The hyperfine ground state of a copper complex with 25 nuclei

A spin 1/2, S₁, has H = Σ A S₁·I (model values, MHz) with 1 × ⁶³Cu (I = 3/2, A = 24), 4 × ³⁵Cl (I = 3/2, A = 20), 8 × ¹H (I = 1/2, A = 3), 2 × ³¹P (I = 1/2, A = 2), 8 × ³¹P (I = 1/2, A = −4) and 2 × ³¹P (I = 1/2, A = −6). Bound the lowest energy E₀.

Bounds are rounded outwards (lower ones down, upper ones up), term by term in the sums for δ. Errors come from the printed bounds.

E₀ is at least the sum of the minima of H's parts, and for spins a ≤ b a dot product lies between −a(b+1) and ab. Nucleus by nucleus, E₀ ≥ −24×(1/2)×(3/2 + 1) − 4×20×(1/2)×(3/2 + 1) − 8×3×(1/2)×(1/2 + 1) − 2×2×(1/2)×(1/2 + 1) − 8×4×(1/2)×(1/2) − 2×6×(1/2)×(1/2) = −162.

Call the groups' total spins S₂ to S₇. A star of bonds has no sign problem, so by Perron–Frobenius the ground state has each at its largest size, K = 3/2 for S₂, 4×3/2 = 6 for S₃, 8×1/2 = 4 for S₄, 2×1/2 = 1 for S₅, 8×1/2 = 4 for S₆ and 2×1/2 = 1 for S₇. Lieb–Mattis gives its total spin, S = |3/2 + 6 + 4 + 1 − 4 − 1 − 1/2| = 7. The collinear state gives E₀ ≤ −(1/2)×(24×3/2 + 20×6 + 3×4 + 2×1 + 4×4 + 6×1) = −96, and group by group E₀ ≥ −24×(1/2)×(3/2 + 1) − 20×(1/2)×(6 + 1) − 3×(1/2)×(4 + 1) − 2×(1/2)×(1 + 1) − 4×(1/2)×4 − 6×(1/2)×1 = −120.5.

Slice the couplings into nested layers, each with one coupling to a sum of spins S(…):
  4 S₁·S₂ ≥ −4×(1/2)×(3/2 + 1) = −5
  17 S₁·S(2,3) ≥ −17×(1/2)×(15/2 + 1) = −72.25
  S₁·S(2,3,4) ≥ −1×(1/2)×(23/2 + 1) = −6.25
  2 S₁·S(2,3,4,5) ≥ −2×(1/2)×(25/2 + 1) = −13.5
  −4 S₁·S₆ ≥ −4×(1/2)×4 = −8
  −6 S₁·S₇ ≥ −6×(1/2)×1 = −3
So E₀ ≥ −108.

The negative couplings give at least −11, and the positive ones can be treated better. For spin 1/2 and A > 0 the ground state has every group up and the central spin down, mixed with single flip-flops. Its energy is −ΣAK/2 − δ, where the secular equation reads δ = Σ A²K/(2ΣAK + 2δ − A). Here 2ΣAK = 340 and A²K = 24²×3/2 = 864, 20²×6 = 2400, 3²×4 = 36, 2²×1 = 4. The right side falls with δ, so upper and lower bounds alternate, starting from half the largest A:
  δ ≤ 12 gives δ ≥ 864/340 + 2400/344 + 36/361 + 4/362 ≥ 2.541 + 6.976 + 0.099 + 0.011 = 9.627
  δ ≥ 9.627 gives δ ≤ 864/335.254 + 2400/339.254 + 36/356.254 + 4/357.254 ≤ 2.578 + 7.075 + 0.102 + 0.012 = 9.767
  δ ≤ 9.767 gives δ ≥ 864/335.534 + 2400/339.534 + 36/356.534 + 4/357.534 ≥ 2.5749 + 7.0685 + 0.1009 + 0.0111 = 9.7554
  δ ≥ 9.7554 gives δ ≤ 864/335.5108 + 2400/339.5108 + 36/356.5108 + 4/357.5108 ≤ 2.5752 + 7.069 + 0.101 + 0.0112 = 9.7564
So E₀ ≥ −11 − (340/4 + 9.7564) = −105.7564.

From above, couple spins of sizes a and b to c (a ⊗ b → c), step by step. In a coupled state Sᵢ acts as gᵢS(X) (projection theorem), with g = 1 at first. Joining X to Y adds the energy G times the product S(X)·S(Y), where G = Σ A gᵢgⱼ over the bonds between them:
  Align S(2,3) to 15/2: g = 1/5 for spin 3/2 and 4/5 for spin 6.
  Align S(6,7) to 5: g = 1/5 for spin 1 and 4/5 for spin 4.
  S₁ with S(2,3), 1/2 ⊗ 15/2 → 7: product (56 − 0.75 − 63.75)/2 = −4.25, G = 24×(1/5) + 20×(4/5) = 20.8, energy −88.4; g scales by (0.75 − 4.25)/56 = −1/16 and 17/16.
  S(1,2,3) with S₄, 7 ⊗ 4 → 11: product (132 − 56 − 20)/2 = 28, G = 3×(−1/16) = −0.1875, energy −5.25; g scales by (56 + 28)/132 = 7/11 and 4/11.
  S(1,2,3,4) with S(6,7), 11 ⊗ 5 → 6: product (42 − 132 − 30)/2 = −60, G = −4×(−7/176)×(4/5) − 6×(−7/176)×(1/5) = 0.175, energy −10.5; g scales by (132 − 60)/42 = 12/7 and −5/7.
  S(1,2,3,4,6,7) with S₅, 6 ⊗ 1 → 7: product (56 − 42 − 2)/2 = 6, G = 2×(−3/44) = −3/22, energy −9/11.
So E₀ ≤ −88.4 − 5.25 − 10.5 − 9/11 < −104.96, with S = 7.

Diagonalizing 2640 states certifies −105.533 ≤ E₀ ≤ −105.532 MHz. Measured from the upper end, and relative to the 9.532 that it gains below the collinear state, the errors are 592% for nuclei, 157% for groups, 26% for layers, 2.4% for δ and 6.0% for the coupled state. At total Sᶻ = 7, ⟨Sᶻ⟩ ≈ −0.416 for S₁, 1.371 for S₂, 5.512 for S₃, 3.876 for S₄, 0.979 for S₅, −3.460 for S₆ and −0.861 for S₇, which add up to it apart from rounding.